Two-electron density-matrix bounds for sextet MoCl, (11e, 9o)

The bond length is set to 2.29 Å. H is the Coulomb Hamiltonian of 11 electrons in the 9 natural orbitals of a ⁶A₁ CASSCF/def2-SVP (core potential on Mo) solution, with 10 inner orbitals (6 a₁, 2 b₁, 2 b₂) kept full. This finite model is defined by its integrals in double precision, and its lower bounds say nothing about the continuum.

Orbitals (C2v labels; main atomic weights):
1 (b₁), 2 (b₂): Cl 3pπ
3 (a₁): σ; Cl 3p 86%, Mo 4d 10%
4 (b₁), 5 (b₂): Mo 4dπ
6 (a₁), 7 (a₂): Mo 4dδ
8 (a₁): σ on Mo; Mo 5s 50%, Mo 4d 46%
9 (a₁): σ*; Mo 4d 32%, Mo 5s 31%, non-valence 24%

The determinant Φ with occupations |222111110⟩ and unpaired spins up lies at −526.9447 hartree. E is H's lowest sextet eigenvalue, in millihartree (mEh) from there, and −E will be called the correlation energy. How closely does each positivity condition bound E, and what does it forbid?

Energy bounds are rounded outwards (lower ones down, upper ones up). The gaps and percentages that follow come from the printed numbers, and are rounded up where marked ≤ and down where marked ≥.

⟨H⟩ is linear in the one- and two-electron density matrices (the moments), so its minimum under conditions that every state obeys is a lower bound, here certified in interval arithmetic. The minimizing moments are called the optimum. With annihilators a, occupations n = a†a and their total N, ⟨B†B⟩ ≥ 0 for any linear combination B of monomials aa (D), a†a† (Q) or a†a (G). For aaa (T1) or a†aa (T2), the three-electron terms cancel in ⟨B†B + BB†⟩ ≥ 0. With S_z = S = 5/2, the sum rules are ⟨X(N↑ − 8)⟩ = ⟨X(N↓ − 3)⟩ = ⟨XS₊⟩ = 0 for X = 1 or a†a. They fix 28 ↑↑, 24 ↑↓ and 3 ↓↓ electron pairs, and 0, 6 and 15 hole pairs. The 1,279 distinct moments fill blocks of these sizes.
operators | A₁ | A₂ | B₁ | B₂
D, Q, ΔS_z = 0 | 25 | 16 | 20 | 20
D, Q, ΔS_z = ±1 | 8 | 8 | 10 | 10
G, ΔS_z = 0 | 50 | 32 | 40 | 40
G, ΔS_z = ±1 | 25 | 16 | 20 | 20
T1, ΔS_z = ±1/2 | 80 | 80 | 82 | 82
T1, ΔS_z = ±3/2 | 16 | 24 | 22 | 22
T2, ΔS_z = ±1/2 | 276 | 249 | 264 | 264
T2, ΔS_z = ±3/2 | 80 | 80 | 82 | 82

H couples Φ by V = 86 mEh to a function with occupations |220111112⟩ that lies Δ = 1113 above it, so those two alone reach about Δ/2 − √(V² + Δ²/4) = −6.6. Full CI (192 ⁶A₁ functions) gives a state Ψ with the leading weights |222111110⟩ 0.986, |220111112⟩ 0.0057, |221111111⟩ 0.0049, |121211111⟩ 0.0012, |211121111⟩ 0.0012, |221111102⟩ 0.00029 and occupations 1.998, 1.998, 1.980, 1.002, 1.002, 1.000, 1.000, 1.000, 0.021. Ψ proves E ≤ −12.5116 and is numerically exact, so a lower bound's gap to that is its own slack. Among cheaper upper bounds, CISD (67 functions) gives −12.17 and CISDT (161 functions) gives −12.5115, with excitations counted by orbital occupations.

In the ladder, Pauli caps each spin orbital at one electron. An eigenvalue is the least value of a condition's mean square over B with coefficients of norm 1, and the last column has those below −10⁻⁵ of the next two conditions, at each optimum.
conditions | E ≥ | gap | gap over −E | seconds | eigenvalues
D | −6327 | 6314.4884 | 50469% | 1.0 | Q −4.3, G −20
D+Pauli | −4378 | 4365.4884 | 34892% | 1.1 | Q −1.0, G −7.2
DQ | −24.27 | 11.7584 | 94% | 1.5 | G −0.075, T1 −0.034
DG | −12.6876 | 0.1760 | 1.4% | 2.2 | Q −0.0012, T1 −0.0011
DQG | −12.5301 | 0.0185 | 0.15% | 2.4 | T1 −0.00002, T2 −0.00003
DQG+T1 | −12.5261 | 0.0145 | 0.12% | 3.6 | T2 −0.00002
DQG+T2 | −12.5118 | 0.0002 | ≤ 0.0016% | 24 | –
DQG+T1+T2 | −12.5118 | 0.0002 | ≤ 0.0016% | 30 | –

D alone lets orbital 3 [σ] hold 4.43 electrons, and Pauli closes 31% of the D gap.

The D+Pauli optimum violates Q, for example on orbitals 3 [σ] and 9 [σ*]. For B = a†₃↑a†₉↑, B†B = (1−n₃↑)(1−n₉↑) = 1 − n₃↑ − n₉↑ + n₃↑n₉↑ has the rounded mean 0.000 in Ψ, but −1.000 in that optimum. In all, Q closes 99.7% of the D+Pauli gap. Imposing this inequality alone gives E ≥ −4321, or 1.3% of the gain from Q. All of Q on these 2 orbitals gives E ≥ −4195, or 4.2% of that gain.

The DQ optimum violates G, for example on orbitals 4 [Mo 4dπ] and 8 [σ on Mo]. For B = a†₄↑a₈↓, B†B = (1−n₄↑)n₈↓ = n₈↓ − n₄↑n₈↓ has the rounded mean 0.000 in Ψ, but −0.005 in that optimum. In all, G closes 99.8% of the DQ gap. Imposing this inequality alone gives E ≥ −24.20, or 0.6% of the gain from G. All of G on these 2 orbitals gives E ≥ −24.20, or 0.6% of that gain.

Q closes 89% of the DG gap. Its eigenvalue −0.0012 at that optimum belongs to B = 0.57 a†₁↑a†₁↓ + 0.57 a†₂↑a†₂↓ + 0.53 a†₃↑a†₃↓ + 0.13 a†₁↓a†₄↑ + 0.13 a†₂↓a†₅↑ + …

The DQG optimum violates T1, for example on orbitals 1, 2 [Cl 3pπ], 3 [σ], 8 [σ on Mo] and 9 [σ*]. Take B₁ = a₃↓a₁↓a₁↑, B₂ = a₃↓a₂↓a₂↑, B₃ = a₉↓a₈↓a₃↑ and B₄ = a₉↓a₉↑a₃↓, with {B₁†, B₃} = {B₂†, B₃} = 0 (braces are anticommutators).
rounded mean of | Ψ | DQG
{B₁†, B₁} = n₁↑n₁↓n₃↓ + (1−n₁↑)(1−n₁↓)(1−n₃↓) = 1 − n₁↑ − n₁↓ − n₃↓ + n₁↑n₁↓ + n₁↑n₃↓ + n₁↓n₃↓ | 0.988516 | 0.988502
{B₂†, B₂} = n₂↑n₂↓n₃↓ + (1−n₂↑)(1−n₂↓)(1−n₃↓) | 0.988516 | 0.988502
{B₃†, B₃} = n₃↑n₈↓n₉↓ + (1−n₃↑)(1−n₈↓)(1−n₉↓) | 0.003294 | 0.003298
{B₄†, B₄} = n₃↓n₉↑n₉↓ + (1−n₃↓)(1−n₉↑)(1−n₉↓) | 0.000281 | 0.000259
{B₁†, B₂} = [n₃↓ + (1−n₃↓)]a†₁↑a†₁↓a₂↓a₂↑ = a†₁↑a†₁↓a₂↓a₂↑ | 0.000118 | 0.000118
{B₁†, B₄} = [n₃↓ + (1−n₃↓)]a†₁↑a†₁↓a₉↓a₉↑ = a†₁↑a†₁↓a₉↓a₉↑ | −0.010757 | −0.010761
{B₂†, B₄} = [n₃↓ + (1−n₃↓)]a†₂↑a†₂↓a₉↓a₉↑ = a†₂↑a†₂↓a₉↓a₉↑ | −0.010757 | −0.010761
{B₃†, B₄} = [n₉↓ + (1−n₉↓)]a†₃↑a†₈↓a₉↑a₃↓ = a†₃↑a†₈↓a₉↑a₃↓ | 0.000315 | 0.000320
For B = B₁ + B₂ − 8B₃ + 84B₄, the last column gives ⟨B†B + BB†⟩ = 0.988502 + 0.988502 + 64×0.003298 + 7056×0.000259 + 2×0.000118 − 168×0.010761 − 168×0.010761 − 1344×0.000320 = −0.029960, against 0.133108 in Ψ. In all, T1 closes 22% of the DQG gap. Imposing this 4×4 block alone gains next to nothing. All of T1 on these 5 orbitals gives E ≥ −12.5294, or 18% of the gain from T1.

T2 closes 99% of the DQG gap. Its eigenvalue −0.00003 at that optimum belongs to B = 0.58 n₉↓a₉↑ + 0.56 n₃↓a₉↑ − 0.30 n₄↓a₉↑ − 0.30 n₅↓a₉↑ − 0.26 n₁↓a₉↑ + …

T2 closes 99% of the DQG+T1 gap. Its eigenvalue −0.00002 at that optimum belongs to B = 0.59 a†₉↑a₉↓a₃↑ + 0.40 n₉↓a₃↓ − 0.31 n₃↑a₃↓ − 0.24 a†₉↑a₉↓a₈↑ + 0.17 n₄↓a₃↓ + …

The optima's moments, here and above, are uncertified. In this selection, n with no arrow counts both spins, and S is an orbital's spin.
rounded mean of | Ψ | DQG+T1+T2 | DQG+T1 | DQG | DQ
n₁, n₂ | 1.998 | 1.998 | 1.998 | 1.998 | 1.980
n₃ | 1.980 | 1.980 | 1.980 | 1.980 | 1.973
n₄, n₅ | 1.002 | 1.002 | 1.002 | 1.002 | 1.010
n₆, n₇ | 1.000 | 1.000 | 1.000 | 1.000 | 1.001
n₈ | 1.000 | 1.000 | 1.000 | 1.000 | 1.012
n₉ | 0.021 | 0.021 | 0.021 | 0.021 | 0.032
a†₉↑a†₉↓a₃↓a₃↑ | −0.075 | −0.075 | −0.075 | −0.075 | −0.107
a†₉↑a†₉↓a₁↓a₁↑ | −0.011 | −0.011 | −0.011 | −0.011 | −0.015
S₆·S₇ | 0.250 | 0.250 | 0.250 | 0.250 | 0.249
S₆·S₈ | 0.250 | 0.250 | 0.250 | 0.250 | 0.246

So −12.5118 ≤ E ≤ −12.5116. CISD provably holds at least 12.17/12.5301 ≥ 97.1% of the correlation energy by DQG, and 12.17/12.5118 ≥ 97.2% by DQG+T1+T2.